Three lower bounds compared for a quadratic-plus-quartic potential on the line

(a) A particle on the line has H = −d²/dx² + V with V = x⁴ + x² (ħ²/2m = 1). E₀ is its lowest energy. Bound E₀ by a solvable potential, by a factorization and by Temple's inequality.
(b) As in (a), with V = 2x⁴ + x².

Bounds are rounded outwards (lower ones down, upper ones up). Gaps, percentages and ratios of misses come from the rounded numbers as printed.

(a) The ground state has no node, so work among even states. By symmetry all formulas are written for x > 0.

The harmonic potential V₀ = 16x²/9 has levels eₙ = (4/3)(4n + 1). Since
  V − V₀ + 1/6 = x⁴ − 7x²/9 + 1/6 = (x² − 7/18)² + 5/324 ≥ 0
min–max gives E₀ ≥ 4/3 − 1/6 = 7/6.

For real W(x), integrating ‖ψ′ + Wψ‖² by parts gives H = A†A + U, with A = d/dx + W and U = V + W′ − W² (W(0) = 0 leaves no boundary term). As A†A ≥ 0, E₀ ≥ inf U, and a number lies under U if the difference can be written with no negative term. With W = bx² + ax, U = (1 − b²)x⁴ − 2abx³ + (1 − a²)x² + 2bx + a, and inf U is largest near a = 1.31 and b = 0.267. For W = x²/4 + 13x/10,
  W′ = x/2 + 13/10 and W² = x⁴/16 + 13x³/20 + 169x²/100
  U = 15x⁴/16 − 13x³/20 − 69x²/100 + x/2 + 13/10
  U − 13/10 = 15x⁴/16 − 13x³/20 − 69x²/100 + x/2 = x(x − 4/5)²(15x/16 + 29/40) + (1/8)x(x − 13/25)² + 11x/5000 ≥ 0
so E₀ ≥ 13/10 = 1.3.

Let E₁ be the next level in this sector. The harmonic potential V₀ = 4x² has levels eₙ = 2(4n + 1). Since
  V − V₀ + 9/4 = x⁴ − 3x² + 9/4 = (x² − 3/2)² ≥ 0
min–max gives E₁ ≥ 10 − 9/4 = 31/4. If E₁ ≥ ρ, then (H − E₀)(H − ρ) ≥ 0, so a state of mean energy η < ρ and variance σ² gives Temple's bounds η − σ²/(ρ − η) ≤ E₀ ≤ η.

For ψ = φ = e^(−5x²/6), (H − 5/3)ψ = (x⁴ − 16x²/9)φ. Averaging over the normalized φ², ⟨xⁿ⁺²⟩/⟨xⁿ⟩ = 3(n + 1)/10, so ⟨x²⟩ = 3/10, ⟨x⁴⟩ = 27/100, ⟨x⁶⟩ = 81/200 and ⟨x⁸⟩ = 1701/2000. Then
  (ψ, (H − 5/3)ψ) = ⟨x⁴ − 16x²/9⟩ = 27/100 − 8/15 = −79/300
  ‖(H − 5/3)ψ‖² = ⟨x⁸ − 32x⁶/9 + 256x⁴/81⟩ = 1701/2000 − 36/25 + 64/75 = 1583/6000
so η = 5/3 − 79/300 = 421/300 and σ² = 1583/6000 − (79/300)² = 1094/5625. Thus E₀ ≥ 421/300 − (1094/5625)/(31/4 − 421/300) = 3267/2380 > 1.372.

So 1.372 ≤ E₀ ≤ 1.404, a gap of 2.3% of the zero-point energy. Numerically (uncertified) E₀ ≈ 1.3924. On the same scale the lower bounds 1.166, 1.300 and 1.372 miss it by 16%, 6.6% and 1.5%, and the upper by 0.83%. Here Temple's inequality comes 0.0924/0.0204 ≈ 4.5 times closer than the factorization.

(b) The harmonic potential V₀ = 9x²/4 has levels eₙ = (3/2)(4n + 1). Since
  V − V₀ + 1/5 = 2x⁴ − 5x²/4 + 1/5 = 2(x² − 5/16)² + 3/640 ≥ 0
min–max gives E₀ ≥ 3/2 − 1/5 = 13/10.

With W = bx² + ax, U = (2 − b²)x⁴ − 2abx³ + (1 − a²)x² + 2bx + a, and inf U is largest near a = 1.49 and b = 0.416. For W = x²/3 + 3x/2,
  W′ = 2x/3 + 3/2 and W² = x⁴/9 + x³ + 9x²/4
  U = 17x⁴/9 − x³ − 5x²/4 + 2x/3 + 3/2
  U − 729/500 = 17x⁴/9 − x³ − 5x²/4 + 2x/3 + 21/500 = (x − 7/10)²(17x²/9 + 74x/45 + 227/3150) + (86/1575)(x − 7/20)² ≥ 0
so E₀ ≥ 729/500 = 1.458.

The harmonic potential V₀ = 4x² has levels eₙ = 2(4n + 1). Since
  V − V₀ + 9/8 = 2x⁴ − 3x² + 9/8 = 2(x² − 3/4)² ≥ 0
min–max gives E₁ ≥ 10 − 9/8 = 71/8.

For ψ = (1 + 2x²/3)φ with φ = e^(−3x²/2), (H − 2)ψ = (4x⁶/3 − 10x⁴/3 + 2x²/3 − 1/3)φ. Averaging over the normalized φ², ⟨xⁿ⁺²⟩/⟨xⁿ⟩ = (n + 1)/6, so ⟨x²⟩ = 1/6, ⟨x⁴⟩ = 1/12, ⟨x⁶⟩ = 5/72, ⟨x⁸⟩ = 35/432, ⟨x¹⁰⟩ = 35/288 and ⟨x¹²⟩ = 385/1728. Then
  ‖ψ‖² = ⟨4x⁴/9 + 4x²/3 + 1⟩ = 1/27 + 2/9 + 1 = 34/27
  (ψ, (H − 2)ψ) = ⟨8x⁸/9 − 8x⁶/9 − 26x⁴/9 + 4x²/9 − 1/3⟩ = 35/486 − 5/81 − 13/54 + 2/27 − 1/3 = −119/243
  ‖(H − 2)ψ‖² = ⟨16x¹²/9 − 80x¹⁰/9 + 116x⁸/9 − 16x⁶/3 + 8x⁴/3 − 4x²/9 + 1/9⟩ = 385/972 − 175/162 + 1015/972 − 10/27 + 2/9 − 2/27 + 1/9 = 121/486
so η = 2 + (−119/243)/(34/27) = 29/18 and σ² = (121/486)/(34/27) − (7/18)² = 64/1377. Thus E₀ ≥ 29/18 − (64/1377)/(71/8 − 29/18) = 28535/17782 > 1.6047.

So 1.6047 ≤ E₀ ≤ 1.6112, a gap of 0.40% of the zero-point energy. Numerically (uncertified) E₀ ≈ 1.60754. On the same scale the lower bounds 1.3000, 1.4580 and 1.6047 miss it by 19%, 9.3% and 0.18%, and the upper by 0.23%. Here Temple's inequality comes 0.14954/0.00284 ≈ 53 times closer than the factorization.